Ground-state bootstrap of a loop of three Josephson junctions

Superconducting islands 1 and 2 and the ground, 0, are joined by the junctions 1–0 (area 0.75), 1–2 (flux phase π) and 2–0 (area 2). A junction of the default area, 1, has capacitance C and Josephson energy 4, in units of e²/2C. A further capacitance 0.5C joins 1–0. H = 4nᵀc⁻¹n + V, where c is the capacitance matrix in units of C, nⱼ = −i ∂/∂φⱼ counts Cooper pairs, with no cut-off, and
  V = −3 cos φ₁ − 8 cos φ₂ + 4 cos(φ₁ − φ₂).
Bound the ground energy E₀ on both sides.

Bounds, including derived ones, are rounded outwards (lower ones down, upper ones up). Gaps and growth factors come from the printed numbers.

Here c = [2.25, −1; −1, 3], so the charging energy is (48n₁² + 32n₁n₂ + 36n₂²)/23. The ground state is invariant under (φ₁, φ₂) → (−φ₁, −φ₂). For an angle θ, write i[H, θ] = 2κm with [θ, m] = i, and V′ = i[m, V]. The stationarity of m sin tθ is the recursion 2κt⟨m cos tθ m⟩ = ⟨V′ sin tθ⟩ − ½κt³⟨cos tθ⟩. For instance, at t = 1:
  θ = φ₁: κ = 48/23, m = (3n₁ + n₂)/3, V′ = (9 sin φ₁ + 8 sin φ₂ − 8 sin(φ₁ − φ₂))/3
    ⟨m cos θ m⟩ = (207 − 144⟨cos φ₁⟩ − 184⟨cos φ₂⟩ − 207⟨cos 2φ₁⟩ − 184⟨cos(φ₁ + φ₂)⟩ + 184⟨cos(φ₁ − φ₂)⟩ + 184⟨cos(2φ₁ − φ₂)⟩)/576
  θ = φ₁ − φ₂: κ = 52/23, m = (8n₁ − 5n₂)/13, V′ = (24 sin φ₁ − 40 sin φ₂ − 52 sin(φ₁ − φ₂))/13
    ⟨m cos θ m⟩ = (−299 + 230⟨cos φ₁⟩ + 138⟨cos φ₂⟩ − 169⟨cos(φ₁ − φ₂)⟩ − 138⟨cos(2φ₁ − φ₂)⟩ − 230⟨cos(φ₁ − 2φ₂)⟩ + 299⟨cos(2φ₁ − 2φ₂)⟩)/676
  θ = φ₂: κ = 36/23, m = (4n₁ + 9n₂)/9, V′ = (12 sin φ₁ + 72 sin φ₂ + 20 sin(φ₁ − φ₂))/9
    ⟨m cos θ m⟩ = (414 − 115⟨cos φ₁⟩ − 81⟨cos φ₂⟩ − 69⟨cos(φ₁ + φ₂)⟩ + 69⟨cos(φ₁ − φ₂)⟩ − 414⟨cos 2φ₂⟩ + 115⟨cos(φ₁ − 2φ₂)⟩)/324

For a real periodic F, H is the local energy ε = (H exp F)/exp F plus a positive form in the operators ∂ⱼ − ∂ⱼF. Take
  F = 0.4 cos φ₁ + 1.4 cos φ₂ − 0.6 cos(φ₁ − φ₂)
  ∂₁F = −0.4 sin φ₁ + 0.6 sin(φ₁ − φ₂)
  ∂₂F = −1.4 sin φ₂ − 0.6 sin(φ₁ − φ₂)
  ε = (−1212 − 825 cos φ₁ − 3148 cos φ₂ + 96 cos 2φ₁ + 224 cos(φ₁ + φ₂) + 1296 cos(φ₁ − φ₂) + 882 cos 2φ₂ − 192 cos(2φ₁ − φ₂) − 420 cos(φ₁ − 2φ₂) + 234 cos(2φ₁ − 2φ₂))/575
A sum of squares proves ε ≥ −6.54, so E₀ ≥ −6.54. With more harmonics,
  F = 0.36 cos φ₁ + 1.81 cos φ₂ − 0.8 cos(φ₁ − φ₂) − 0.09 cos 2φ₂ + 0.05 cos(φ₁ − 2φ₂) − 0.03 cos(2φ₁ − 2φ₂)
  ε = (−397785 − 110200 cos φ₁ − 475076 cos φ₂ + 14472 cos 2φ₁ + 37728 cos(φ₁ + φ₂) + 162052 cos(φ₁ − φ₂) + 228609 cos 2φ₂ − 35220 cos(2φ₁ − φ₂) − 5184 cos(φ₁ + 2φ₂) − 104160 cos(φ₁ − 2φ₂) − 58644 cos 3φ₂ + 53440 cos(2φ₁ − 2φ₂) + 39740 cos(φ₁ − 3φ₂) + 2916 cos 4φ₂ − 3456 cos(3φ₁ − 2φ₂) − 25260 cos(2φ₁ − 3φ₂) − 2520 cos(φ₁ − 4φ₂) + 12480 cos(3φ₁ − 3φ₂) + 1880 cos(2φ₁ − 4φ₂) − 1080 cos(3φ₁ − 4φ₂) + 468 cos(4φ₁ − 4φ₂))/115000
Now ε ≥ −6.23, so E₀ ≥ −6.23.

At level L, an operator O combines products of up to L of V's exponentials, and of up to L − 1 with one nⱼ. Every state has ⟨O†O⟩ ≥ 0, and the ground state is stationary and has ⟨O†[H, O]⟩ ≥ 0 too. The least and greatest ⟨H⟩ that they allow bound E₀, by exactly checked semidefinite duals. The gap is from the lower bound to the best trial energy, relative to the zero-point energy, E₀ − min V ≈ 2.99.

L | operators | lower, from ⟨O†O⟩ alone | lower | upper | gap | seconds
1 | 9 | −6.54 | −6.38 | none | 0.094 | 0.07
2 | 33 | −6.122 | −6.1015 | −5.23 | 0.0012 | 0.3
3 | 75 | −6.1004 | −6.098043 | −5.89 | 2.6×10⁻⁵ | 4
4 | 135 | −6.09858 | −6.0979682 | −5.92 | 9.0×10⁻⁷ | 41

Trial states give E₀ ≤ −5.63 (a product state) and E₀ ≤ −6.0979655 (all |nⱼ| ≤ 15). The bootstrap's upper bound can't pass about −5.94, the ground energy with n shifted by (0.5, 0), whose commutators are the same. With constraints left out at level 2:

restriction | lower | distance from the best trial energy grows by
no exponential multiplies an nⱼ | −6.145 | ×13
only multiples of one term's angle | −6.1039 | ×1.7
no product of two exponentials | −6.133 | ×9.9
no new operator uses φ₁ | −6.1057 | ×2.2
no new operator uses φ₁ − φ₂ | −6.130 | ×9.1

The constraints bound other means too. The last two columns are uncertified.

mean of | certified at level 2, with ⟨H⟩ ≤ the trial energy | an optimum of ⟨O†O⟩ ≥ 0 at level 1 | product state
cos φ₁ | [−0.297, −0.249] | −0.18 | −0.19
cos(φ₁ − φ₂) | [−0.467, −0.416] | −0.46 | −0.16
cos φ₂ | [0.8089, 0.8124] | 0.79 | 0.85
n₁² | [0.112, 0.141] | 0.11 | 0.018
n₁n₂ | [−0.175, −0.144] | −0.15 | 0 within 10⁻⁴
n₂² | [0.817, 0.842] | 0.69 | 0.77

The mean of −3 cos φ₁ is provably positive, so that term is frustrated. O = −sin φ₁ + 0.7 sin φ₂ − 0.9 sin(φ₁ − φ₂) has zero mean, ⟨O[H, O]⟩ ≤ 3.447 and ⟨O²⟩ ≥ 2.096, so E₁ − E₀ ≤ 1.645 (diagonalization gives 1.488). With a flux phase of 0 on junction 1–2 instead, level 2 and a trial state put E₀ in [−9.9969, −9.9924], lower by at least 3.89. With a flux phase of π/2 on junction 1–2 instead, level 2 and a trial state put E₀ in [−8.6790, −8.6752], lower by at least 2.57. The harmonic approximation min V + ½Σω, with min V ≈ −9.083 and ω ≈ 1.59, 5.34, gives −5.618, which is provably too high.